Testing a local energy checked on a grid for a well with an algebraic tail in three dimensions

(a) A particle in three dimensions has H = −∇² + V with V = −12/(1 + r²) − 6/(1 + r²)² (ħ²/2m = 1). E₀ is its lowest energy with angular momentum ℓ = 1. Writing ψ = rYf(r), with Y a spherical harmonic, makes f a radial function in 5 dimensions, with ∇²f = f″ + 4f′/r and weight r⁴. Put y = 1/(1 + r²) ∈ (0, 1], so that y′ = −2ry², r² = 1/y − 1 and V = −12y − 6y². Let C be the least value of Hξ/ξ at y = 1/4, 1/2 and 1, where ξ > 0 stands for f and has −ξ′/ξ = r(5y − 2y²). Prove or refute the claim E₀ ≥ C.
(b) E₀ is its lowest energy with angular momentum ℓ = 2. Writing ψ = r²Yf(r), with Y a spherical harmonic, makes f a radial function in 7 dimensions, with ∇²f = f″ + 6f′/r and weight r⁶. Let C be the least value of Hξ/ξ at y = 1/4, 1/2 and 1, where ξ > 0 stands for f and has −ξ′/ξ = r(9y/2 − 2y²). The rest is as in (a).

Bounds are rounded outwards (lower ones down, upper ones up), and in the proof C is rounded towards E₀. Gaps and percentages come from the rounded numbers as printed.

(a) The local energy is −12y − 6y² + (15y + 8y² − 8y³) − (25y − 45y² + 24y³ − 4y⁴) = −22y + 47y² − 32y³ + 4y⁴, with the values
  y = 1/4: −11/2 + 47/16 − 1/2 + 1/64 = −195/64
  y = 1/2: −11 + 47/4 − 4 + 1/4 = −3
  y = 1: −22 + 47 − 32 + 4 = −3
so C = −195/64 < −3.046. But at y = 1/3 it is −22/3 + 47/9 − 32/27 + 4/81 = −263/81, which is lower, so Barta's inequality with ξ does not give C.

For real W(r), integrating ‖f′ + Wf‖² by parts gives H = A†A + U, with A = d/dr + W and U = V + div W − W², where div W = W′ + 4W/r. As A†A ≥ 0, E₀ ≥ inf U, and a number lies under U if the difference can be written with no negative term. With W = r(ay + by² + ky³), U = (−a² + 3a − 12)y + (a² − 2ab + 2a + b − 6)y² + (2ab − 2ak − b² + 4b − k)y³ + (2ak + b² − 2bk + 6k)y⁴ + (2bk − k²)y⁵ + k²y⁶, and inf U is largest near a = 5.86, b = −5.94 and k = 3.49. For W = r(17y/3 − 16y²/3 + 3y³),
  div W = 17y + 6y² − 73y³/3 + 18y⁴ and W² = 289y/9 − 833y²/9 + 1106y³/9 − 850y⁴/9 + 41y⁵ − 9y⁶
  U = −244y/9 + 833y²/9 − 1325y³/9 + 1012y⁴/9 − 41y⁵ + 9y⁶
  U + 3 = (y − 1/3)²[(y − 2/3)²[9(y − 23/18)² + 123/4] + 8(y − 31/36)² + 229/3078] + (256/1539)(y − 35/48)² ≥ 0
so E₀ ≥ −3. That exceeds C, so the claim is true here.

Upper bound. The mean energy of any trial state is at least E₀. The state f = y^a has ⟨yⁿ⁺¹⟩/⟨yⁿ⟩ = (4a + 2n − 5)/(2(2a + n)), and kinetic energy 5a(4a − 5)/(2(2a + 1)). So ⟨H⟩ = 5a(4a − 5)/(2(2a + 1)) − 3(4a − 5)/a − 3(4a − 5)(4a − 3)/(4a(2a + 1)), which has a minimum near a = 2.19, and a = 2 gives E₀ ≤ 3 − 9/2 − 9/8 = −21/8 = −2.625.

A more flexible state does better. Take f = (1 − 2y/3)φ with φ = y^(5/2), so that f′/φ = r(14y²/3 − 5y). Averaging over the normalized φ², ⟨yⁿ⁺¹⟩/⟨yⁿ⟩ = (2n + 5)/(2(n + 5)), so ⟨y⟩ = 1/2, ⟨y²⟩ = 7/24, ⟨y³⟩ = 3/16 and ⟨y⁴⟩ = 33/256. Then
  norm = ⟨1 − 4y/3 + 4y²/9⟩ = 1 − 2/3 + 7/54 = 25/54
  kinetic = ⟨25y − 215y²/3 + 616y³/9 − 196y⁴/9⟩ = 25/2 − 1505/72 + 77/6 − 539/192 = 935/576
  potential = ⟨−12y + 10y² + 8y³/3 − 8y⁴/3⟩ = −6 + 35/12 + 1/2 − 11/32 = −281/96
and E₀ ≤ (935/576 − 281/96)/(25/54) = −2253/800 < −2.816.

So −3.000 ≤ E₀ ≤ −2.816, a gap of 6.4% of the binding energy. Numerically (uncertified) E₀ ≈ −2.8641. On the same scale the lower bound misses it by 4.7%, and the upper bounds −2.625 and −2.816 by 8.3% and 1.7%. C ≈ −3.0469 lies below the numerical E₀ by 6.4% of that scale.

(b) The local energy is −12y − 6y² + (45y/2 + 3y² − 8y³) − (81y/4 − 153y²/4 + 22y³ − 4y⁴) = −39y/4 + 141y²/4 − 30y³ + 4y⁴, with the values
  y = 1/4: −39/16 + 141/64 − 15/32 + 1/64 = −11/16
  y = 1/2: −39/8 + 141/16 − 15/4 + 1/4 = 7/16
  y = 1: −39/4 + 141/4 − 30 + 4 = −1/2
so C = −11/16 < −0.687. But at y = 1/6 it is −13/8 + 47/48 − 5/36 + 1/324 = −1013/1296, which is lower, so Barta's inequality with ξ does not give C.

For real W(r), integrating ‖f′ + Wf‖² by parts gives H = A†A + U, with A = d/dr + W and U = V + div W − W², where div W = W′ + 6W/r. With W = r(ay + by² + ky³), U = (−a² + 5a − 12)y + (a² − 2ab + 2a + 3b − 6)y² + (2ab − 2ak − b² + 4b + k)y³ + (2ak + b² − 2bk + 6k)y⁴ + (2bk − k²)y⁵ + k²y⁶, and inf U is largest near a = 4.79, b = −6.70 and k = 6.55. For W = r(5y − 15y²/2 + 15y³/2),
  div W = 25y − 25y²/2 − 45y³/2 + 45y⁴ and W² = 25y − 100y² + 825y³/4 − 975y⁴/4 + 675y⁵/4 − 225y⁶/4
  U = −12y + 163y²/2 − 915y³/4 + 1155y⁴/4 − 675y⁵/4 + 225y⁶/4
  U + 19/30 = (y − 1/2)²[(225/4)(y² − y + 1/8)² + (735/8)(y − 13/98)² + 251/12544] + 17/3840 + y/8 ≥ 0
so E₀ ≥ −19/30 > −0.634. That exceeds C, so the claim is true here.

Upper bound. The state f = y^a has ⟨yⁿ⁺¹⟩/⟨yⁿ⟩ = (4a + 2n − 7)/(2(2a + n)), and kinetic energy 7a(4a − 7)/(2(2a + 1)). So ⟨H⟩ = 7a(4a − 7)/(2(2a + 1)) − 3(4a − 7)/a − 3(4a − 7)(4a − 5)/(4a(2a + 1)), which has a minimum near a = 2.09, and a = 2 gives E₀ ≤ 7/5 − 3/2 − 9/40 = −13/40 = −0.325.

A more flexible state does better. Take f = (1 − y)φ with φ = y^(5/2), so that f′/φ = r(7y² − 5y). Averaging over the normalized φ², ⟨yⁿ⁺¹⟩/⟨yⁿ⟩ = (2n + 3)/(2(n + 5)), so ⟨y⟩ = 3/10, ⟨y²⟩ = 1/8, ⟨y³⟩ = 1/16 and ⟨y⁴⟩ = 9/256. Then
  norm = ⟨1 − 2y + y²⟩ = 1 − 3/5 + 1/8 = 21/40
  kinetic = ⟨25y − 95y² + 119y³ − 49y⁴⟩ = 15/2 − 95/8 + 119/16 − 441/256 = 343/256
  potential = ⟨−12y + 18y² − 6y⁴⟩ = −18/5 + 9/4 − 27/128 = −999/640
and E₀ ≤ (343/256 − 999/640)/(21/40) = −283/672 < −0.421.

So −0.634 ≤ E₀ ≤ −0.421, a gap of 42% of the binding energy. Numerically (uncertified) E₀ ≈ −0.5082. On the same scale the lower bound misses it by 25%, and the upper bounds −0.325 and −0.421 by 36% and 17%. C = −0.6875 lies below the numerical E₀ by 35% of that scale.